Metropolis dynamics of binary sequences without 1101 or 1111

Each site of an infinite chain holds 0 or 1. There may be no string 1101 and no string 1111. All allowed configurations have equal weight. Each site flips at the rate min(1, new weight/old weight). Bound the generator's gap Δ in equilibrium.

All bounds are rounded outwards (lower ones down, upper ones up). The percentage width comes from the printed bounds, as does the percentage after “at least”, which is rounded down.

Minus the generator is H = Σhᵢ, where hᵢ flips site i (the dot), and is a projector times the sum g of its two rates:
context | 0 → 1 | 1 → 0 | g
000·000 000·001 000·010 000·011 000·100 000·110 001·000 001·001 001·100 010·000 010·001 010·010 010·011 010·100 010·110 011·000 and 10 more | 1 | 1 | 2
Elsewhere its value is forced.
The moves connect all fillings of 3 or more sites, so only constants are invariant.

Path coupling gives Δ ≥ κ if a one-site difference between two copies always heals faster, by κ, than it spreads. It spreads to a neighbour at the difference of that neighbour's two flip rates. The worst contexts, one for each net rate:
context | healing rate | spreading rates at offsets −3,−2,−1,1,2,3 | net
000000·000000 | 2 | 0, 0, 0, 0, 0, 0 | 2
000000·001000 | 2 | 0, 0, 0, 1, 0, 0 | 1
000000·011000 | 2 | 0, 0, 1, 1, 0, 0 | 0
000010·011000 | 2 | 1, 0, 1, 1, 0, 0 | −1
So it fails.

On 2 free sites (in parentheses) between fixed ones, the nonzero blocks of H are
000(00,01,10,11)000 (and 12 more with this spectrum): [[2,−1,−1,0], [−1,2,0,−1], [−1,0,2,−1], [0,−1,−1,2]], eigenvalues 0, 2 (×2), 4
000(00,01,10)010 (and 12 more with this spectrum): [[2,−1,−1], [−1,1,0], [−1,0,1]], eigenvalues 0, 1, 3
000(00,10)101 (and 19 more with this spectrum): [[1,−1], [−1,1]], eigenvalues 0, 2

On 3 free sites, the slowest blocks of H are
000(000,001,010,100,101,110)010 (and 12 more with this spectrum): [[3,−1,−1,−1,0,0], [−1,2,0,0,−1,0], [−1,0,2,0,0,−1], [−1,0,0,3,−1,−1], [0,−1,0,−1,2,0], [0,0,−1,−1,0,2]], eigenvalues 0, 1, 2, 3 (×2), 5
000(000,010,100)101 (and 18 more with this spectrum): [[2,−1,−1], [−1,1,0], [−1,0,1]], eigenvalues 0, 1, 3
000(000,001,010,100,101)110 (and 8 more with this spectrum): [[3,−1,−1,−1,0], [−1,2,0,0,−1], [−1,0,1,0,0], [−1,0,0,2,−1], [0,−1,0,−1,2]], characteristic polynomial x(x − 2)(x³ − 8x² + 18x − 10), eigenvalues 0, 0.830, 2, 2.69, 4.48
001(000,001,010,100)110 (and 1 more with this spectrum): [[3,−1,−1,−1], [−1,1,0,0], [−1,0,1,0], [−1,0,0,1]], eigenvalues 0, 1 (×2), 4

The transfer matrix on 000, 001, 010, 011, 100, 101, 110, 111 is [[1,1,0,0,0,0,0,0], [0,0,1,1,0,0,0,0], [0,0,0,0,1,1,0,0], [0,0,0,0,0,0,1,1], [1,1,0,0,0,0,0,0], [0,0,1,1,0,0,0,0], [0,0,0,0,1,0,0,0], [0,0,0,0,0,0,1,0]]. From x³(x⁵ − x⁴ − x³ − x − 1) = 0 its top eigenvalue is 1.812, with left vector (1, 1, 0.7932, 0.7932, 0.8124, 0.4377, 0.6792, 0.4377) and right (1, 0.8124, 1, 0.4724, 1, 0.8124, 0.5518, 0.3044). Unrounded, these give P(0000) = 0.118, P(0001) = 0.0963, P(0010) = 0.118, P(0011) = 0.0560, P(0100) = 0.0940, P(0101) = 0.0764, P(0110) = 0.0519, P(0111) = 0.0286, P(1000) = 0.0963, P(1001) = 0.0782, P(1010) = 0.0519, P(1011) = 0.0245, P(1100) = 0.0805, P(1110) = 0.0286, which add up to 1 before rounding.

Upper bounds. A test function Σₓe^(ikx)uₓ gives Δ ≤ f/S, its Dirichlet form over its variance, per site. Below, [w] is 1 where the string w occurs and 0 elsewhere. For u = [0] at k = π/3, f sums probability × rate × |change|² over one direction of each move that contributes: (1→0) 0.360 × 1 × 1. S is the Fourier sum of the covariances at all distances, and both come from unrounded values. The best few distinct bounds from each length of string, with k the best multiple of π/2 or π/3 for each u:
u | mean | covariance at distance 0, 1, … | k | S | f | Δ ≤
[0] | 0.640 | 0.230, −0.0205, −0.0246 | π/3 | 0.290 | 0.360 | 1.25
[01] | 0.251 | 0.188, −0.0629, 0.0134 | π | 0.395 | 0.521 | 1.32
[10] | 0.251 | 0.188, −0.0629, −0.0111 | π/2 | 0.227 | 0.360 | 1.59
[010] | 0.170 | 0.141, −0.0290, 0.0228 | π | 0.256 | 0.389 | 1.52
[101] | 0.0764 | 0.0705, −0.00583, 0.0174 | π | 0.136 | 0.228 | 1.68
[0101] | 0.0764 | 0.0705, −0.00583, 0.0174, −0.00583 | π | 0.136 | 0.228 | 1.68
Optimizing u on 4, 5, 6, 7, 9 sites (6, 11, 20, 37, 121 parameters, 0.1 s) gives Δ ≤ 1.021, 1.013, 1.005, 1.001, 1.000 at k = 5π/12.

Lower bounds. Let εₘ be the least nonzero level of m consecutive terms with the worst fixed boundary. Terms more than 3 apart commute, so their products are ≥ 0, and ‖h‖ ≤ 2. Squaring the block and adding its translates, as Knabe did, then gives Δ ≥ (mεₘ − 3² × 2)/(m − 3), which no length below makes positive. More flexibly, a semidefinite program makes Σᵢⱼhᵢhⱼ/(m − |i − j|) − γΣhᵢ/m + Y⊗1 − 1⊗Y ≥ 0 on the block, where Y acts on the excited states of m − 1 terms, within each class of strings that they connect. Over all translates Y cancels and only distant products are missing, so H² ≥ γH and Δ ≥ γ.
m | largest matrix | εₘ ≥ | that boundary | unknowns in Y | γ | seconds
4 | 14 | 0.8225 | 001…110 | 550 | 0.770 | 0.4
5 | 25 | 0.7530 | 011…110 | 1998 | 0.888 | 2
6 | 45 | 0.7799 | 001…101 | 6913 | 0.978 | 59
7 | 82 | 0.8252 | 001…010 | – | not run | 0.05
8 | 149 | 0.8252 | 001…101 | – | not run | 0.2
9 | 270 | 0.8433 | 111…110 | – | not run | 0.8

What mattered at m = 5. Each version of that inequality is limited by a worst block state (uncertified), whose products at distance 0, 1, … add up to about the best γ, in units of its energy. With Y = 0 it has 31, 4, 25, 21, 19% of its energy on successive terms (averaged over degenerate states), whereas Y forces equal shares.
version | % of its energy in the leading contexts | products by distance | γ
Y = 0 | 101·000: 16, 101·100: 10, 010·001: 9, 100·010: 8, the rest: 57 | 2.0000, −0.3911, −1.0833, −0.5679, 0.0712 | 0.0290
no products beyond distance 3 | 100·100: 7, 101·000: 6, 010·001: 6, 001·100: 5, the rest: 76 | 2.000, −0.141, −0.544, −0.506 | 0.809
full | 100·100: 8, 011·000: 6, 010·100: 6, 001·100: 5, the rest: 75 | 2.000, −0.124, −0.497, −0.520, 0.029 | 0.888

So 0.978 ≤ Δ ≤ 1.000, a width of 2.2% of the upper bound. The level ε₉ ≤ 0.8434, with ≈0, ≈0, <1, 3, 2, 2, 22, 54, 17% of its energy on successive terms, lies at least 13% below Δ: the ends put it inside the bulk gap.